Rydberg blockade on a square gyrobicupola, at detuning Δ = 6

Among 16 atoms, the blockaded pairs are the path 1–2–…–8, 1–8, 1–9, 1–16, 2–9, 2–13, 3–10, 3–13, 4–10, 4–14, 5–11, 5–14, 6–11, 6–15, 7–12, 7–15, 8–12, 8–16, 9–10, 9–12, 10–11, 11–12, 13–14, 13–16, 14–15, 15–16. No such pair may be doubly excited. In units of half the Rabi frequency, H = −Σ σˣᵢ − Δk on the allowed configurations, where k counts excited atoms and Δ = 6. Bound the lowest energy E₀.

Bounds, including those on Hψ/ψ, ⟨k⟩ and the cliques' levels, are rounded outwards (lower ones down, upper ones up) unless marked ≈. Widths come from the printed bounds.

Keeping the blockade only inside the cliques {1,2,9}, {3,4,10}, {5,6,11}, {7,8,12}, {13,14}, {15,16} enlarges the space, which can only lower the energy. Each clique is then a superatom whose drive grows as √size, with lowest level −(6 + √(36 + 4×3))/2 > −6.465 and −(6 + √(36 + 4×2))/2 > −6.317, so E₀ ≥ −4×6.465 − 2×6.317 = −38.494.

Off-diagonal elements are ≤ 0, so E₀ ≥ min Hψ/ψ for any ψ > 0 (Barta). The N(k) configurations with k excitations leave at most F(k) atoms free to be excited. Take ψ = 2.4ᵏ. Then Hψ/ψ (last column) is lowest for an excited set that leaves the most free:
k | N | such a set | its free atoms | F | −k/2.4 − 6k − 2.4F ≥
0 | 1 | {} | {1…16} | 16 | −38.4
1 | 16 | {1} | {3…7,10…15} | 11 | −32.82
2 | 88 | {1,12} | {3,4,5,6,10,13,14,15} | 8 | −32.04
3 | 200 | {1,4,13} | {6,7,11,12,15} | 5 | −31.25
4 | 182 | {1,5,10,13} | {7,12,15} | 3 | −32.87
5 | 56 | {1,5,10,12,13} | {15} | 1 | −34.49
6 | 4 | {1,5,10,12,13,15} | {} | 0 | −38.5
So this ψ gives E₀ ≥ −38.50. From above, ψ = 13ᵏ weights the rows by N×169ᵏ, mostly k = 5 (7.6%) and k = 6 (92.2%). The unrounded weights give ⟨k⟩ ≥ 5.920, so E₀ ≤ −(6 + 2/13)⟨k⟩ ≤ −36.43.

Now let ψ be any function of k. Barta gives E₀ ≥ −37.04 if every ratio r(k) = ψ(k+1)/ψ(k) has F(k)r(k) ≤ 37.04 − 6k − k/r(k−1). Rounding each down:
  r(0) = 37.04/16 → 2.315
  r(1) = (37.04 − 6 − 1/2.315)/11 → 2.782
  r(2) = (37.04 − 12 − 2/2.782)/8 → 3.04
  r(3) = (37.04 − 18 − 3/3.04)/5 → 3.61
  r(4) = (37.04 − 24 − 4/3.61)/3 → 3.977
  r(5) = (37.04 − 30 − 5/3.977)/1 → 5.782
and finally 37.04 − 36 − 6/5.782 ≈ 0.0023 ≥ 0. This is a tridiagonal eigenproblem with squared off-diagonals (k+1)F(k) = 16, 22, 24, 20, 15, 6. Rayleigh's upper bound replaces F(k) by its mean (k+1)N(k+1)/N(k), giving 16, 2²×88/16 ≈ 22.0, 3²×200/88 ≈ 20.5, 4²×182/200 ≈ 14.6, 5²×56/182 ≈ 7.69, 6²×4/56 ≈ 2.57.

Barta's and Rayleigh's bounds, each optimized separately, with parameters counted after symmetry and widths relative to the 0.9743 that driving provably gains below −36:
  ψ(k), from the two tridiagonal eigenvalues (6 parameters): [−37.0380, −36.4446], 61%
  a factor per excited atom (2 parameters): [−38.4269, −36.6370], 184%
  × a function of k (7 parameters): [−37.0380, −36.6406], 41%
  × a factor per free atom (9 parameters): [−36.9889, −36.9601], 3.0%
  × second-neighbour pair factors (13 parameters): [−36.9835, −36.9640], 2.0%
  eigenvector (all 547 configurations): [−36.9744, −36.9743]

With 13 parameters, the ψ found by minimizing ⟨H⟩ has min Hψ/ψ ≈ −925.47, while Barta's best ψ has ⟨H⟩ ≈ −36.89.

Eigenvectors also give E₀ ≥ −35.5146 at Δ = 5.75 and −38.4372 at 6.25. By concavity in Δ, the ground state's ⟨k⟩ lies between 4(36.9743 − 35.5146) = 5.8388 and 4(38.4372 − 36.9743) = 5.8516. So a measurement finds one of the 4 maximum independent sets with probability ≥ ⟨k⟩ − 5 ≥ 0.8388 (numerically 0.86).